Casimir bounds for a Heisenberg magnet on a strip of four triangles

Site i has spin sᵢ and spin vector Sᵢ (ħ = 1). Enclose the lowest eigenvalue E₀ of
  (a) H = 3S₁·S₂ + 3S₁·S₃ + S₂·S₃ + 2S₂·S₄ + S₃·S₄ + 2S₃·S₅ + S₄·S₅ + 3S₄·S₆ + 3S₅·S₆, with spin 5/2 on sites 1, 3, 4 and 6; 1/2 on sites 2 and 5
  (b) H = S₁·S₂ + S₁·S₃ + S₂·S₃ + 2S₂·S₄ + S₃·S₄ + 2S₃·S₅ + S₄·S₅ + S₄·S₆ + S₅·S₆, with all spins 1/2

Bounds are rounded outwards (lower ones down, upper ones up). Percentages come from the rounded numbers as printed.

(a) Giving each term its own lowest eigenvalue, E₀ ≥ −329/4. Larger blocks can do better, and the addition of angular momenta solves some of them.

If the spins of two groups of sites add up to p ≥ q, the scalar product of their spin vectors is at least −q(p + 1). Allowing stars (a site with some of its neighbours), write H as the sum of the left sides in
  (5/2)S₁·(S₂ + S₃) ≥ −(5/2)·(5/2)·4 = −25
  (1/2)S₂·(S₁ + S₃ + S₄) ≥ −(1/2)·(1/2)·(17/2) = −17/8
  (1/2)S₃·(S₁ + S₂ + S₄ + S₅) ≥ −(1/2)·(5/2)·7 = −35/4
  S₄·(S₂ + S₆) ≥ −(5/2)·4 = −10
  (1/2)S₄·(S₂ + S₃ + S₅ + S₆) ≥ −35/4
  S₅·(S₃ + S₆) ≥ −(1/2)·6 = −3
  (1/2)S₅·(S₃ + S₄ + S₆) ≥ −17/8
  (3/2)S₆·(S₄ + S₅) ≥ −(3/2)·(5/2)·4 = −15
The shared terms add up: 5/2 + 1/2 = 3 for S₁·S₂, S₁·S₃; 1/2 + 1/2 = 1 for S₂·S₃, S₃·S₄, S₄·S₅; 1/2 + 1 + 1/2 = 2 for S₂·S₄, S₃·S₅; 1 + 1/2 + 3/2 = 3 for S₄·S₆, S₅·S₆. So E₀ ≥ −299/4 = −74.75.

Over all pairs of a group with total spin S, Σ Sᵢ·Sⱼ = [S(S+1) − Σ sᵢ(sᵢ+1)]/2. Allowing fully connected groups, write H as the sum of the left sides in
  2S₂·(S₁ + S₄) ≥ −2·(1/2)·6 = −6
  S₃·(S₁ + S₅) ≥ −10
  S₃·(S₁ + S₄ + S₅) ≥ −(5/2)·(13/2) = −65/4
  2S₆·(S₄ + S₅) ≥ −2·(5/2)·4 = −20
  S₁·S₂ + S₁·S₃ + S₂·S₃ ≥ (3/4 − 2·(35/4) − 3/4)/2 = −35/4
  S₄·S₅ + S₄·S₆ + S₅·S₆ ≥ −35/4
Here 2 + 1 = 3 for S₁·S₂, S₄·S₆, S₅·S₆; 1 + 1 + 1 = 3 for S₁·S₃; 1 + 1 = 2 for S₃·S₅. So E₀ ≥ −279/4 = −69.75. Allowing bipartite blocks (two groups with every bond between them) gains nothing.

For an upper bound, take the state with
  S₁ + S₄ + S₅ (spin 11/2) and S₂ + S₃ + S₆ (spin 11/2) coupled to spin 0, with scalar product −143/4
In a group of sites at its largest spin p, Sᵢ acts as sᵢ/p times the group's spin, and an inner bond gives sᵢsⱼ. This gives ⟨H⟩ = 3·(−65/44) + 3·(−325/44) + 5/4 + 2·(−65/44) − 325/44 + 2·(−65/44) + 5/4 + 3·(−325/44) + 3·(−65/44) = −2815/44 ≤ −63.9772.

Hence −69.75 ≤ E₀ ≤ −63.9772, a gap of 9.0% of the trial energy's depth below the spectrum's mean (at 0). Numerically (uncertified) E₀ ≈ −66.9350, so the upper bound has 51% of the slack.

(b) Term by term, E₀ ≥ −33/4.

Allowing stars, write H as the sum of the left sides in
  S₂·(S₁ + S₄) ≥ −(1/2)·2 = −1
  S₃·(S₁ + S₂ + S₅) ≥ −(1/2)·(5/2) = −5/4
  S₄·(S₂ + S₃ + S₅ + S₆) ≥ −(1/2)·3 = −3/2
  S₅·(S₃ + S₆) ≥ −1
Here 1 + 1 = 2 for S₂·S₄, S₃·S₅. So E₀ ≥ −19/4 = −4.75.

Allowing fully connected groups, write H as the sum of the left sides in
  (1/2)S₂·(S₁ + S₄) ≥ −(1/2)·(1/2)·2 = −1/2
  (1/2)S₃·(S₁ + S₅) ≥ −1/2
  S₄·(S₂ + S₆) ≥ −1
  (1/2)S₅·(S₃ + S₆) ≥ −1/2
  (1/2)S₅·(S₃ + S₄ + S₆) ≥ −(1/2)·(1/2)·(5/2) = −5/8
  (1/2)[S₁·S₂ + S₁·S₃ + S₂·S₃] ≥ (1/2)(3/4 − 3·(3/4))/2 = −3/8
  (1/2)[S₂·S₃ + S₂·S₄ + S₃·S₄] ≥ −3/8
  (1/2)[S₃·S₄ + S₃·S₅ + S₄·S₅] ≥ −3/8
Here 1/2 + 1/2 = 1 for S₁·S₂, S₁·S₃, S₅·S₆, S₄·S₅, S₂·S₃, S₃·S₄; 1/2 + 1 + 1/2 = 2 for S₂·S₄; 1/2 + 1/2 + 1/2 + 1/2 = 2 for S₃·S₅. So E₀ ≥ −17/4 = −4.25. Allowing bipartite blocks gains nothing.

For an upper bound, take a − b + c, where a = (1,2)(3,5)(4,6), b = (1,6)(2,4)(3,5), c = (1,3)(2,4)(5,6) are products of singlets (↑↓ − ↓↑)/√2. Between two of them, Sᵢ·Sⱼ is −3/4 or 3/4 times the overlap if their bonds link i to j in an odd or even number of steps, and otherwise 0. So
  ⟨a|H|a⟩ = (3/4)(−1 − 2 − 1) = −3
  ⟨a|b⟩ = −1/2, ⟨a|H|b⟩ = (−3/8)(−1 − 2 − 2 − 1) = 9/4
  ⟨a|c⟩ = 1/4, ⟨a|H|c⟩ = (3/16)(−1 − 1 + 1 − 2 − 1 − 2 + 1 − 1 − 1) = −21/16
  ⟨b|H|b⟩ = (3/4)(−2 − 2) = −3
  ⟨b|c⟩ = −1/2, ⟨b|H|c⟩ = (−3/8)(−1 − 2 − 2 − 1) = 9/4
  ⟨c|H|c⟩ = (3/4)(−1 − 2 − 1) = −3
and ⟨H⟩ = [−3 − 2·(9/4) + 2·(−21/16) − 3 − 2·(9/4) − 3]/[1 − 2·(−1/2) + 2·(1/4) + 1 − 2·(−1/2) + 1] = −15/4 = −3.75.

Hence −4.25 ≤ E₀ ≤ −3.75, a gap of 13% of the trial energy's depth below the spectrum's mean (at 0). Numerically E₀ ≈ −3.7731, so the lower bound has 95% of the slack.